Ground-state energy of soft matter in the plane with the flat-topped repulsion exp(−(r/1.05)⁶)

Identical classical particles lie in the plane at mean density 1, with the pair energy v(r) = exp(−(r/1.05)⁶). They may coincide. Bound e₀, the infimum of the energy per particle e over all periodic configurations, with any cell and any number of particles in it.

Bounds are rounded outwards (lower ones down, upper ones up). Unless stated otherwise, gaps come from the printed bounds.

Poisson summation gives, for any smooth and rapidly falling radial h,
e = [ĥ(0) − h(0)]/2 + ½ Σ n (v − h)(r) + ½ Σ m ĥ(k),
where n is the mean number of partners at distance r, m ≥ 0 is the Bragg intensity at |k| > 0 (1 for each reciprocal vector of a lattice), and transforms use exp(−2πik·x). The first term is Cohn and Kumar's bound if h ≤ v and ĥ ≥ 0. Numerically v̂(0) = 3.093, and v̂ dips to −0.27 at k = 0.79, so h = v isn't allowed. The triangular crystal has its first Bragg shell at 1.075, and putting that at the dip would take (1.075/0.79)² = 1.9 particles per site.

The best trial crystal from a wider scan, and four of its rivals, with each pair on a site costing v(0) = 1. Both v and e use the unrounded r, and e covers all shells, with the tail bounded.
crystal | per site | first three r (n) on other sites | v(r) | e, at most
triangular | 2 | 1.52 (12), 2.632 (12), 3.039 (12) | 0.000102, <10⁻¹², <10⁻¹² | 0.5007
square | 2 | 1.414 (8), 2 (8), 2.828 (8) | 0.00255, <10⁻¹², <10⁻¹² | 0.511
kagome | 2 | 1.316 (8), 2.28 (8), 2.632 (12) | 0.0207, <10⁻¹², <10⁻¹² | 0.583
triangular | 1 | 1.075 (6), 1.861 (6), 2.149 (6) | 0.317, <10⁻¹², <10⁻¹² | 0.951
square | 1 | 1 (4), 1.414 (4), 2 (4) | 0.474, 0.00255, <10⁻¹² | 0.954
Thick alternating slabs of two crystals do better: triangular with 2 per site (volume 0.82 per particle, e ≤ 0.5378) and triangular with 1 per site (volume 1.44 per particle, e ≤ 0.0972). The lever rule gives them 22/31 and 9/31 of the particles, so e₀ ≤ 0.4099.

A certificate of degree 3. With x = 0.6πr² and y = πk²/0.6, the transform takes x, x², x³ times e⁻ˣ to 1 − y, 2 − 4y + y², 6 − 18y + 9y² − y³ times 0.6^(−1) e⁻ʸ. So
h = (0.997 + 0.118x + 0.12x² − 0.0616x³) e⁻ˣ has
ĥ = 0.6^(−1) (0.9854 + 0.5108y − 0.4344y² + 0.0616y³) e⁻ʸ.
Interval arithmetic proves h ≤ v and ĥ ≥ 0. It's nearly tight at r = 0 (v = 1.000, h = 0.9970), r = 1.34 (v = 0.01330, h = 0.01297) and k = 0.88 (ĥ = 0.00061). With ĥ(0) = 1.6423 it gives e₀ ≥ 0.322.

Higher degrees, verified in the same way, with the best of five widths. Gaps are relative to the upper bound. The shells (uncertified) are the first with a weight over 0.001 in the relaxed optimum, the cheapest n, m ≥ 0 that obey Poisson's formula to that degree. No configuration need have them.
degree | x/πr² | r (n) | k (m) | lower bound | gap | seconds (for that width)
3 | 0.6 | 0 (0.52), 1.336 (9.57) | 0.881 (6.33) | 0.3268 | 20% | 0.04
7 | 0.6 | 0 (0.54), 1.337 (9.32), 2.391 (14.6) | 0.866 (6.03), 1.549 (9.67) | 0.3382 | 17% | 0.06
15 | 0.6 | 0 (0.55), 1.337 (9.28), 2.317 (9.46) | 0.864 (6), 1.498 (6.12) | 0.3394 | 17% | 0.09
27 | 1.2 | 0 (0.55), 1.337 (9.29), 2.315 (9.29) | 0.864 (6), 1.496 (6) | 0.3394 | 17% | 0.2
Degree 41 gave no better verified bound. So 0.3394 ≤ e₀ ≤ 0.4099.

The gap, from unrounded values, shell by shell in the best trial state (within a slab, m is multiplied by its density):
crystal, per site | shell | n or m | share of gap
triangular, 2 | r = 0 | 1 | under 0.1%
triangular, 2 | r = 1.376 | 12 | 10.6%
triangular, 2 | k = 0.839 | 7.32 | 3.1%
triangular, 2 | k = 1.453 | 7.32 | 0.2%
triangular, 1 | r = 1.289 | 6 | 4.8%
triangular, 1 | r = 2.233 | 6 | 0.1%
triangular, 1 | k = 0.895 | 4.17 | 0.9%
triangular, 1 | k = 1.551 | 4.17 | under 0.1%
The density difference between the slabs, which is intensity near k = 0, supplies 80.0%. Farther shells supply 0.3%.

The last h also proves e₀ ≥ 0.8394ρ − 0.5 at every density ρ. If no two particles are closer than r₀, h ≤ v is only needed beyond it, and degree 41 gives e ≥ 0.3610 for r₀ = 0.2, e ≥ 0.3951 for r₀ = 0.3 and e ≥ 0.4981 for r₀ = 0.5. So no configuration that keeps all particles 0.5 apart can reach e₀.

The relaxed optimum ignores that particles are indivisible. Its shells, unrounded, give the count X in a random disc of area 1.5 the variance 0.17, but an integer with that mean has at least 0.25. Averaging (X − 1)(X − 2) ≥ 0 gives Yamada's condition Σ n γ(r) ≥ 1, where γ is the overlap of two such windows, which ends at r = 1.382. So h + λγ ≤ v adds 0.5λ to the bound. With λ ≈ 0.45 and a new h of degree 27, 0.3564 ≤ e₀ ≤ 0.4099, which closes 24% of the gap. The first shells move to r (n) = 0 (0.64), 1.341 (4.11), 1.407 (5.8), 2.4 (10.5).